TM gap above band 3 of a hexagonal photonic crystal of round rods, with plane group p6

Light in the plane of an infinite crystal obeys −∇²E = (2πν)² εE, for the field perpendicular to the plane, where ν is 1 over the vacuum wavelength. The cell is spanned by two unit vectors 120° apart. With centres in fractional coordinates, ε = 12 in discs of radius 0.07 centred at (1/12, 1/3), (1/4, 11/12), (1/3, 1/4), (2/3, 3/4), (3/4, 1/12) and (11/12, 2/3); and ε = 1 elsewhere. Bound max ν₃(k) and min ν₄(k) over the Brillouin zone.

Bounds, including that on |k|, are rounded outwards (lower ones down, upper ones up). So are the percentages that bound gap/midgap, which come from the printed bounds on ν.

Wave vectors are listed in the reciprocal basis, so exp(2πi G·r) is periodic for integers G = (h, j), and |G|² = (4/3)[h² + hj + j²]. The discs fill f = 6×π×0.07²/(√3/2) ≈ 0.10665 of the cell. So ε has mean 2.173 and Fourier coefficients 11 × f F S, where F = 2J₁(x)/x at x = 2π|G| × radius, and S is the mean of exp(−2πi G·r) over the centres. These are the first few, with each entry calculated from unrounded values:

G | G² | x | F | S | coefficient
(1, 0) | 4/3 | 0.51 | 0.968 | 0.122 | 0.139
(1, 1) | 4 | 0.88 | 0.906 | −0.411 | −0.437
(2, 0) | 16/3 | 1.02 | 0.876 | −0.333 | −0.343
(1, 2) | 28/3 | 1.34 | 0.791 | 0.455 | 0.422
(2, 1) | 28/3 | 1.34 | 0.791 | −0.333 | −0.309
(3, 0) | 12 | 1.52 | 0.737 | 0.333 | 0.288
(2, 2) | 16 | 1.76 | 0.660 | 0.167 | 0.129

Write [g] for a function's matrix in the kept plane waves. Ritz's method, with [ε], gives upper bounds. By Cauchy–Schwarz, multiplication by a positive g is at least the operator that is [1/g]⁻¹ on those waves and 0 on the rest. Apply that to g = c − ε, with a constant c > 12. The omitted waves then decouple and see ε = c. So replacing [ε] by c − [1/g]⁻¹ gives lower bounds, so long as each omitted wave has |k + G|² ≥ cν².

Symmetry and time reversal leave 1/6 of the zone, a triangle with corners Γ = (0, 0), K′ = (2/3, −1/3) and K = (1/3, 1/3). There |k| ≤ 0.667, so c = (least omitted |G| − 0.667)²/0.76², rounded down, serves up to ν = 0.76. Where a coarse search puts the edges:

waves | next G² | c | ν₃ at Γ | ν₄ at M = (1/2, 0) | time
13 | 16/3 | 4.67 | ≤ 0.655, no lower bound | ≤ 0.727, no lower bound | 4 ms
43 | 52/3 | 21.1 | [0.555, 0.616] | [0.599, 0.670] | 11 ms
121 | 48 | 67.8 | [0.5999, 0.6067] | [0.6481, 0.6551] | 35 ms
349 | 388/3 | 198 | [0.6043, 0.6059] | [0.6524, 0.6540] | 0.4 s

With 349 waves, the symmetry points and corners have:

k | vacuum ν² | ν₃ | ν₄
Γ | 0, 4/3 (×6) | [0.604, 0.606] | [0.673, 0.676]
M = (1/2, 0) | 1/3 (×2), 1 (×2) | [0.564, 0.567] | [0.652, 0.654]
K′ | 4/9 (×3), 16/9 (×3) | [0.440, 0.442] | [0.713, 0.715]

The quadratic form is convex in k. So on a triangle, the top Ritz value in the centre's three lowest states is greatest at a corner, and bounds ν₃ from above. Five triangles give ν₃ ≤ 0.6405:

corners | its ν there
Γ, (1/3, −1/6), (1/6, 1/6) | 0.6405, 0.5915, 0.5915
(1/6, 1/6), (1/3, −1/6), (1/3, 1/12) | 0.5718, 0.6105, 0.5638
(1/6, 1/6), (1/3, 1/12), K | 0.5551, 0.5650, 0.4506
(1/3, −1/6), (1/2, 0), K | 0.6369, 0.5729, 0.5142
(1/3, −1/6), K′, (1/2, 0) | 0.5582, 0.4535, 0.5963

For ν₄, take the lower-bound form, replace it by its tangent in k at the centre, and add a large penalty, of rank three, on its own three lowest states there. The least eigenvalue is then at most ν₄², and concave in k, so it's least at a corner. Five triangles give ν₄ ≥ 0.6201, as the worst cell keeps the better bound that the same test gave on a larger cell, from which it was cut:

corners | its ν there | bound kept from a larger cell
Γ, (1/3, −1/6), (1/6, 1/6) | 0.6550, 0.6450, 0.6450 | –
(1/6, 1/6), (1/3, −1/6), K | 0.6741, 0.5863, 0.6888 | 0.6201 on Γ, (1/3, −1/6), K
(1/3, −1/6), (1/2, 0), (1/3, 1/12) | 0.6590, 0.6457, 0.6430 | –
(1/3, −1/6), K′, (1/2, 0) | 0.6689, 0.7050, 0.6258 | –
(1/3, 1/12), (1/2, 0), K | 0.6604, 0.6321, 0.7027 | –

Now bisect the worst cell repeatedly, each half keeping its parent's bound if that is better.

triangles | max ν₃ ≤ | min ν₄ ≥ | gap/midgap ≥ | time
1 + 1 | 0.6913 | 0.6042 | not proved | 89 ms
5 + 5 | 0.6405 | 0.6201 | not proved | 0.6 s
20 + 20 | 0.6061 | 0.6447 | 6.1% | 2.3 s
80 + 80 | 0.6059 | 0.6524 | 7.3% | 11 s

So 0.6059 < ν < 0.6524 has no TM mode. Conversely ν₃ ≥ 0.6043 at Γ and ν₄ ≤ 0.6540 at M = (1/2, 0), which encloses both edges and limits the ratio to 7.9%. Before rounding, the cutoff's uncertainty in those two levels makes up nearly all of the enclosures' combined width. Those two Ritz states hold 83% and 76% of their electric energy where ε = 12.

TE modes fill this gap: band 2 runs from below 0.532 at M = (1/2, 0) to above 0.759 at Γ.

With 151 waves and other sizes:

radius | max ν₃ | min ν₄
0.055 | [0.688, 0.701] | [0.731, 0.744]
0.065 | [0.625, 0.635] | [0.672, 0.682]
0.075 | [0.573, 0.582] | [0.622, 0.630]
0.085 | [0.531, 0.538] | [0.580, 0.587]